A sum of squares for two coupled anharmonic coordinates

(a) A particle in two dimensions has H = −∇² + V with V = 2x⁴ + y⁴ − x²y/2 + x² (ħ²/2m = 1). E₀ is its lowest energy. Enclose E₀ between a sum of squares and a Gaussian.
(b) As in (a), with V = 2x⁴ + 2y⁴ − x²y/2 + x².
(c) As in (a), with V = 2x⁴ + 4y⁴ − x²y/2 + x².

Bounds are rounded outwards (lower ones down, upper ones up). Gaps and percentages come from the rounded numbers as printed.

(a) For any real vector field W, H = ΣAᵢ†Aᵢ + U with Aᵢ = ∂ᵢ + Wᵢ and U = V + div W − |W|². So E₀ ≥ min U.

W = (x, y) has div W = 2 and |W|² = x² + y², so
  U = 2x⁴ + y⁴ − x²y/2 − y² + 2
    = 2(x² − y²/8 − 1/8)² + (31/32)(y² − 17/31)² + (1/2)(xy − x/2)² + 3x²/8 + 52/31
and E₀ ≥ 52/31 > 1.67.

W = (3x/2, y) has div W = 5/2 and |W|² = 9x²/4 + y², so
  U = 2x⁴ + y⁴ − x²y/2 − 5x²/4 − y² + 5/2
    = 2(x² − y/8 − 5/16)² + (y² − 5/8)² + (7/32)(y − 5/14)² + 845/448
and E₀ ≥ 845/448 > 1.88.

W = (3x/2, y − 1/16) has div W = 5/2 and |W|² = 9x²/4 + y² − y/8 + 1/256, so
  U = 2x⁴ + y⁴ − x²y/2 − 5x²/4 − y² + y/8 + 639/256
    = 2(x² − y/8 − 5/16)² + (y² − 7/12)² + (13/96)(y − 3/26)² + 58667/29952
and E₀ ≥ 58667/29952 > 1.95.

Upper bound. Let ψ² be Gaussian with variances (α, β) and mean (0, y₀), so that its kinetic energy is 1/(4α) + 1/(4β). Here ⟨V⟩ = 6α² + y₀⁴ + 6y₀²β + 3β² − y₀α/2 + α. With α = 1/4, β = 1/3 and y₀ = 1/30, E₀ ≤ (1 + 3/4) + (3/8 + 271801/810000 − 1/240 + 1/4) < 2.71.

So 1.95 ≤ E₀ ≤ 2.71, a gap of 29% of the zero-point energy. Numerically (uncertified) E₀ ≈ 2.665. On the same scale the lower bounds 1.67, 1.88 and 1.95 miss it by 37%, 29% and 27%, and the upper by 1.7%.

(b) W = (3x/2, 3y/2) has div W = 3 and |W|² = 9x²/4 + 9y²/4, so
  U = 2x⁴ + 2y⁴ − x²y/2 − 5x²/4 − 9y²/4 + 3
    = 2(x² − y²/16 − 3/8)² + (255/128)(y² − 10/17)² + (1/4)(xy − x)² + 69/34
and E₀ ≥ 69/34 > 2.02.

W = (3x/2, 5y/4 − 1/20) has div W = 11/4 and |W|² = 9x²/4 + 25y²/16 − y/8 + 1/400, so
  U = 2x⁴ + 2y⁴ − x²y/2 − 5x²/4 − 25y²/16 + y/8 + 1099/400
    = 2(x² − y²/80 − 9y/80 − 51/160)² + (6399/3200)(y² − y/711 − 193/474)² + (1/20)(xy − x/2)² + x²/80 + (39/1580)(y − 131/312)² + 551221/249600
and E₀ ≥ 551221/249600 > 2.20.

Upper bound. Here ⟨V⟩ = 6α² + 2y₀⁴ + 12y₀²β + 6β² − y₀α/2 + α. With α = 1/4, β = 1/4 and y₀ = 0, E₀ ≤ (1 + 1) + (3/8 + 3/8 + 1/4) = 3.

So 2.20 ≤ E₀ ≤ 3.00, a gap of 27% of the zero-point energy. Numerically (uncertified) E₀ ≈ 2.941. On the same scale the lower bounds 2.02 and 2.20 miss it by 31% and 25%, and the upper by 2.0%.

(c) W = (3x/2, 3y/2) has div W = 3 and |W|² = 9x²/4 + 9y²/4, so
  U = 2x⁴ + 4y⁴ − x²y/2 − 5x²/4 − 9y²/4 + 3
    = 2(x² − y/8 − 5/16)² + 4(y² − 11/32)² + (15/32)(y − 1/6)² + 1781/768
and E₀ ≥ 1781/768 > 2.31.

W = (5x/3, 5y/3 − 1/15) has div W = 10/3 and |W|² = 25x²/9 + 25y²/9 − 2y/9 + 1/225, so
  U = 2x⁴ + 4y⁴ − x²y/2 − 16x²/9 − 25y²/9 + 2y/9 + 749/225
    = 2(x² − y/8 − 4/9)² + 4(y² − 67/180)² + 27y²/160 + 257/108
and E₀ ≥ 257/108 > 2.37.

Upper bound. Here ⟨V⟩ = 6α² + 4y₀⁴ + 24y₀²β + 12β² − y₀α/2 + α. With α = 1/4, β = 1/4 and y₀ = 0, E₀ ≤ (1 + 1) + (3/8 + 3/4 + 1/4) = 27/8 < 3.38.

So 2.37 ≤ E₀ ≤ 3.38, a gap of 31% of the zero-point energy. Numerically (uncertified) E₀ ≈ 3.289. On the same scale the lower bounds 2.31 and 2.37 miss it by 30% and 28%, and the upper by 2.8%.